Bosons at fillings 1/2, 3/2 and 30 of the lowest Landau level, with V₀ = 1, V₂ = 0.5 and V₆ = 0.3

Spinless bosons on the infinite plane are confined to the lowest Landau level, with ν particles per flux quantum. A pair with relative angular momentum m costs Vₘ, with V₀ = 1, V₂ = 0.5 and V₆ = 0.3, and all others zero. We bound e, the least energy per particle, in this projected model.

Bounds are rounded outwards: lower ones down, and upper ones (the trial states' energies) up. Gaps and percentages come from the printed numbers.

The guiding centres Rⱼ have a structure factor s = ⟨|Σⱼ exp(ik·Rⱼ)|²⟩/N ≥ 0, averaged over angles and without the mean density's peak. Write x = k² and [f] = ∫s f exp(−x/2) dx. A particle has on average aₘ = 2ν − 2(−1)ᵐ + [Lₘ] ≥ 0 partners of relative angular momentum m, with Laguerre's Lₘ(x). The statistics make aₘ = 0 for odd m. With U = L₀ + 0.5L₂ + 0.3L₆ = 9/5 − (14/5)x + (5/2)x² − x³ + (3/16)x⁴ − (3/200)x⁵ + (1/2400)x⁶, e = ½ΣVₘaₘ = 1.8ν − 1.8 + [U]/2. Since s ≥ 0, any W ≤ U has [W] ≤ [U]. A certificate is a W whose moment the constraints bound from below. Interval arithmetic proves each inequality for all x > 0.

ν = 1/2.
W = −0.462L₁ + 0.206L₂ − 0.084L₃ + 0.011L₅ + 0.299L₆ = −0.03 − 1.547x + 4.549x²/2 − 6.006x³/6 + 4.54x⁴/24 − 1.805x⁵/120 + 0.299x⁶/720 ≤ U

x | 0.5 | 1 | 2 | 3.1 | 4 | 7 | 10 | 14.3
U | 0.9113 | 0.6729 | 0.7467 | 0.7454 | 0.9467 | 8.803 | 15.47 | −17.35
W | −0.3486 | −0.1290 | 0.5379 | 0.7437 | 0.8350 | 7.489 | 13.73 | −17.39

So [W] = 2.08 + 0.06ν + 0.206a₂ + 0.299a₆, and e ≥ −0.9 + 1.055 = 0.155.

ν = 3/2.
W = −0.4L₁ − 0.13L₃ + 0.01L₅ + 0.28L₆ = −0.24 − 0.94x + 3.91x²/2 − 5.57x³/6 + 4.25x⁴/24 − 1.69x⁵/120 + 0.28x⁶/720 ≤ U

x | 0.5 | 1 | 2.5 | 4 | 7 | 10 | 15.1
U | 0.9113 | 0.6729 | 0.7611 | 0.9467 | 8.803 | 15.47 | −1.830
W | −0.3267 | 0.0101 | 0.7605 | 0.3716 | 4.788 | 8.916 | −4.519

So [W] = 1.6 + 0.48ν + 0.28a₆, and e ≥ 0.9 + 1.16 = 2.06.

ν = 30.
W = −0.41L₁ − 0.07L₃ − 0.01L₅ + 0.23L₆ = −0.26 − 0.71x + 3.14x²/2 − 4.43x³/6 + 3.4x⁴/24 − 1.37x⁵/120 + 0.23x⁶/720 ≤ U

x | 0.5 | 1 | 2 | 2.9 | 4 | 7 | 10 | 14.6
U | 0.9113 | 0.6729 | 0.7467 | 0.7487 | 0.9467 | 8.803 | 15.47 | −14.01
W | −0.3063 | −0.0078 | 0.6151 | 0.7456 | 0.6511 | 4.296 | 5.751 | −16.50

So [W] = 1.44 + 0.52ν + 0.23a₆, and e ≥ 52.2 + 8.52 = 60.72.

From above, a condensate with one vortex in each cell of area 2π has e = νΣU(G²) exp(−G²/2), over all reciprocal vectors. The triangular lattice's first shells, of six each, have G² = 4π/√3 times 1, 3 and 4, where U = 9.932, 3923 and 50720. The table sums all shells, unrounded, and its rectangular lattice is the best of 93 shapes tried. Laughlin's 1/p state has aₘ = 0 for m < p, so its energy is at most the largest that the constraints then allow.

State | ν = 1/2 | ν = 3/2 | ν = 30
triangular vortex lattice | 1.99 | 5.97 | 119.4
square vortex lattice | 1.54 | 4.62 | 92.4
rectangular vortex lattice, sides 1 : √3.25 | 1.15 | 3.45 | 69.0
Laughlin fluid | 2.07 (1/2) | – | –
domains of Laughlin's 1/2 and a vortex lattice | – | 3.90 (lattice at ν = 7/4) | –

Optimized lower bounds follow, first from the pair constraints up to a given m, and last with one group of them left out.

Constraints | ν = 1/2 | ν = 3/2 | ν = 30 | Time
m ≤ 6 | 0.15 | 2.08 | 61.2 | 0.03 s
m ≤ 7 | 0.17 | 2.08 | 61.2 | 0.03 s
m ≤ 11 | 0.17 | 2.31 | 64.2 | 0.04 s
m ≤ 15 | 0.17 | 2.32 | 64.2 | 0.05 s
m ≤ 19 | 0.17 | 2.32 | 64.3 | 0.07 s
m ≤ 19 without the statistics' zeros | 0 | 0.84 | 49.2 | –
m ≤ 19 without aₘ ≥ 0 | −0.48 | 1.61 | 61.0 | –

With gaps relative to the best trial energy:
At ν = 1/2, 0.17 ≤ e ≤ 1.15 (85%).
At ν = 3/2, 2.32 ≤ e ≤ 3.45 (33%).
At ν = 30, 64.3 ≤ e ≤ 69.0 (6.8%).

The first amplitudes at the relaxations' optima are uncertified, and 0 means under 0.0005.

m | 0 | 2 | 4 | 6
ν = 1/2: aₘ with pair constraints | 0.36 | 0 | 6.99 | 0
in the best trial state | 1.36 | 1.66 | 3.63 | 0.35
ν = 3/2: aₘ with pair constraints | 3.12 | 3.07 | 14.84 | 0
in the best trial state | 4.08 | 4.99 | 10.90 | 1.06
ν = 30: aₘ with pair constraints | 81.08 | 95.17 | 231.06 | 0
in the best trial state | 81.68 | 99.82 | 218.02 | 21.11